Ground-state bootstrap of a circuit of five Josephson junctions on three islands

Superconducting islands 1, 2 and 3 and the ground, 0, are joined by the junctions 1–0, 1–2, 1–3 (area 2), 2–3 (area 0.5, two pairs at a time, flux phase π) and 3–0 (area 0.75). A junction of the default area, 1, has capacitance C and Josephson energy 4, in units of e²/2C. A further capacitance 2C joins each of 1–0, 2–0 and 3–0. H = 4nᵀc⁻¹n + V, where c is the capacitance matrix in units of C, nⱼ = −i ∂/∂φⱼ counts Cooper pairs, with no cut-off, and
  V = −4 cos φ₁ − 3 cos φ₃ − 8 cos(φ₁ − φ₃) − 4 cos(φ₁ − φ₂) + 2 cos(2φ₂ − 2φ₃).
Bound the ground energy E₀ on both sides.

Bounds, including derived ones, are rounded outwards (lower ones down, upper ones up). Gaps and growth factors come from the printed numbers.

Here c = [6, −1, −2; −1, 3.5, −0.5; −2, −0.5, 5.25], so the charging energy is (29n₁² + 20n₁n₂ + 24n₁n₃ + 44n₂² + 16n₂n₃ + 32n₃²)/35. The ground state is invariant under (φ₁, φ₂, φ₃) → (−φ₁, −φ₂, −φ₃). For an angle θ, write i[H, θ] = 2κm with [θ, m] = i, and V′ = i[m, V]. The stationarity of m sin tθ is the recursion 2κt⟨m cos tθ m⟩ = ⟨V′ sin tθ⟩ − ½κt³⟨cos tθ⟩. For instance, at t = 1:
  θ = φ₁: κ = 29/35, m = (29n₁ + 10n₂ + 12n₃)/29, V′ = (116 sin φ₁ + 36 sin φ₃ + 136 sin(φ₁ − φ₃) + 76 sin(φ₁ − φ₂) + 8 sin(2φ₂ − 2φ₃))/29
    ⟨m cos θ m⟩ = (4060 − 841⟨cos φ₁⟩ + 2660⟨cos φ₂⟩ + 4760⟨cos φ₃⟩ − 4060⟨cos 2φ₁⟩ − 1260⟨cos(φ₁ + φ₃)⟩ + 1260⟨cos(φ₁ − φ₃)⟩ − 4760⟨cos(2φ₁ − φ₃)⟩ − 2660⟨cos(2φ₁ − φ₂)⟩ − 280⟨cos(φ₁ + 2φ₂ − 2φ₃)⟩ + 280⟨cos(φ₁ − 2φ₂ + 2φ₃)⟩)/3364
  θ = φ₁ − φ₃: κ = 37/35, m = (17n₁ + 2n₂ − 20n₃)/37, V′ = (68 sin φ₁ − 60 sin φ₃ + 296 sin(φ₁ − φ₃) + 60 sin(φ₁ − φ₂) − 88 sin(2φ₂ − 2φ₃))/37
    ⟨m cos θ m⟩ = (10360 + 2100⟨cos φ₁⟩ + 2380⟨cos φ₃⟩ − 1369⟨cos(φ₁ − φ₃)⟩ + 2100⟨cos(φ₂ − φ₃)⟩ − 2380⟨cos(2φ₁ − φ₃)⟩ − 2100⟨cos(φ₁ − 2φ₃)⟩ − 10360⟨cos(2φ₁ − 2φ₃)⟩ − 2100⟨cos(2φ₁ − φ₂ − φ₃)⟩ − 3080⟨cos(φ₁ − 2φ₂ + φ₃)⟩ + 3080⟨cos(φ₁ + 2φ₂ − 3φ₃)⟩)/5476

For a real periodic F, H is the local energy ε = (H exp F)/exp F plus a positive form in the operators ∂ⱼ − ∂ⱼF. Take
  F = 1.2 cos φ₁ + 0.9 cos φ₃ + 1.4 cos(φ₁ − φ₃) + 0.7 cos(φ₁ − φ₂) − 0.2 cos(2φ₂ − 2φ₃)
  ∂₁F = −1.2 sin φ₁ − 1.4 sin(φ₁ − φ₃) − 0.7 sin(φ₁ − φ₂)
  ∂₂F = 0.7 sin(φ₁ − φ₂) + 0.4 sin(2φ₂ − 2φ₃)
  ∂₃F = −0.9 sin φ₃ + 1.4 sin(φ₁ − φ₃) − 0.4 sin(2φ₂ − 2φ₃)
  ε = (−17577 − 26080 cos φ₁ − 3192 cos φ₂ − 20952 cos φ₃ + 4176 cos 2φ₁ + 2592 cos(φ₁ + φ₃) − 48232 cos(φ₁ − φ₃) − 20580 cos(φ₁ − φ₂) − 2940 cos(φ₂ − φ₃) + 2592 cos 2φ₃ + 5712 cos(2φ₁ − φ₃) + 3192 cos(2φ₁ − φ₂) + 5040 cos(φ₁ − 2φ₃) + 504 cos(φ₁ − φ₂ + φ₃) − 504 cos(φ₁ − φ₂ − φ₃) + 1728 cos(2φ₂ − φ₃) + 7252 cos(2φ₁ − 2φ₃) + 2940 cos(2φ₁ − φ₂ − φ₃) + 2597 cos(2φ₁ − 2φ₂) + 2128 cos(φ₁ + φ₂ − 2φ₃) + 2464 cos(φ₁ − 2φ₂ + φ₃) + 4400 cos(2φ₂ − 2φ₃) + 192 cos(φ₁ + 2φ₂ − 2φ₃) − 192 cos(φ₁ − 2φ₂ + 2φ₃) − 1728 cos(2φ₂ − 3φ₃) − 2464 cos(φ₁ + 2φ₂ − 3φ₃) − 2128 cos(φ₁ − 3φ₂ + 2φ₃) + 960 cos(4φ₂ − 4φ₃))/7000
A sum of squares proves ε ≥ −14.27, so E₀ ≥ −14.27.

At level L, an operator O combines products of up to L of V's exponentials, and of up to L − 1 with one nⱼ. Every state has ⟨O†O⟩ ≥ 0, and the ground state is stationary and has ⟨O†[H, O]⟩ ≥ 0 too. The least and greatest ⟨H⟩ that they allow bound E₀, by exactly checked semidefinite duals. The gap is from the lower bound to the best trial energy, relative to the zero-point energy, E₀ − min V ≈ 5.00.

L | operators | lower, from ⟨O†O⟩ alone | lower | upper | gap | seconds
1 | 14 | −15.30 | −15.15 | none | 0.32 | 0.1
2 | 88 | −13.549 | −13.5399 | −12.45 | 8.6×10⁻⁴ | 33

Trial states give E₀ ≤ −12.53 (a product state) and E₀ ≤ −13.5356 (all |nⱼ| ≤ 9). With constraints left out at level 2:

restriction | lower | distance from the best trial energy grows by
no exponential multiplies an nⱼ | −13.579 | ×10
no new operator uses φ₁ | −13.5419 | ×1.5
no new operator uses φ₁ − φ₃ | −13.5456 | ×2.3

The constraints bound other means too. The last two columns are uncertified.

mean of | certified at level 2, with ⟨H⟩ ≤ the trial energy | an optimum of ⟨O†O⟩ ≥ 0 at level 1 | product state
cos φ₁ | [0.8731, 0.8743] | 0.88 | 0.91
cos(φ₁ − φ₂) | [0.6890, 0.6964] | 0.83 | 0.64
cos(φ₁ − φ₃) | [0.86822, 0.86900] | 0.89 | 0.81
cos(2φ₂ − 2φ₃) | [0.0028, 0.0104] | −0.57 | 0.13

The mean of 2 cos(2φ₂ − 2φ₃) is provably positive, so that term is frustrated. O = 0.6 sin φ₁ + 0.3 sin(φ₁ − φ₃) − sin(φ₁ − φ₂) has zero mean, ⟨O[H, O]⟩ ≤ 0.812 and ⟨O²⟩ ≥ 0.49, so E₁ − E₀ ≤ 1.658 (diagonalization gives 1.365). The harmonic approximation min V + ½Σω, with min V ≈ −18.539 and ω ≈ 2.55, 4.39, 5.36, gives −12.389, which is provably too high.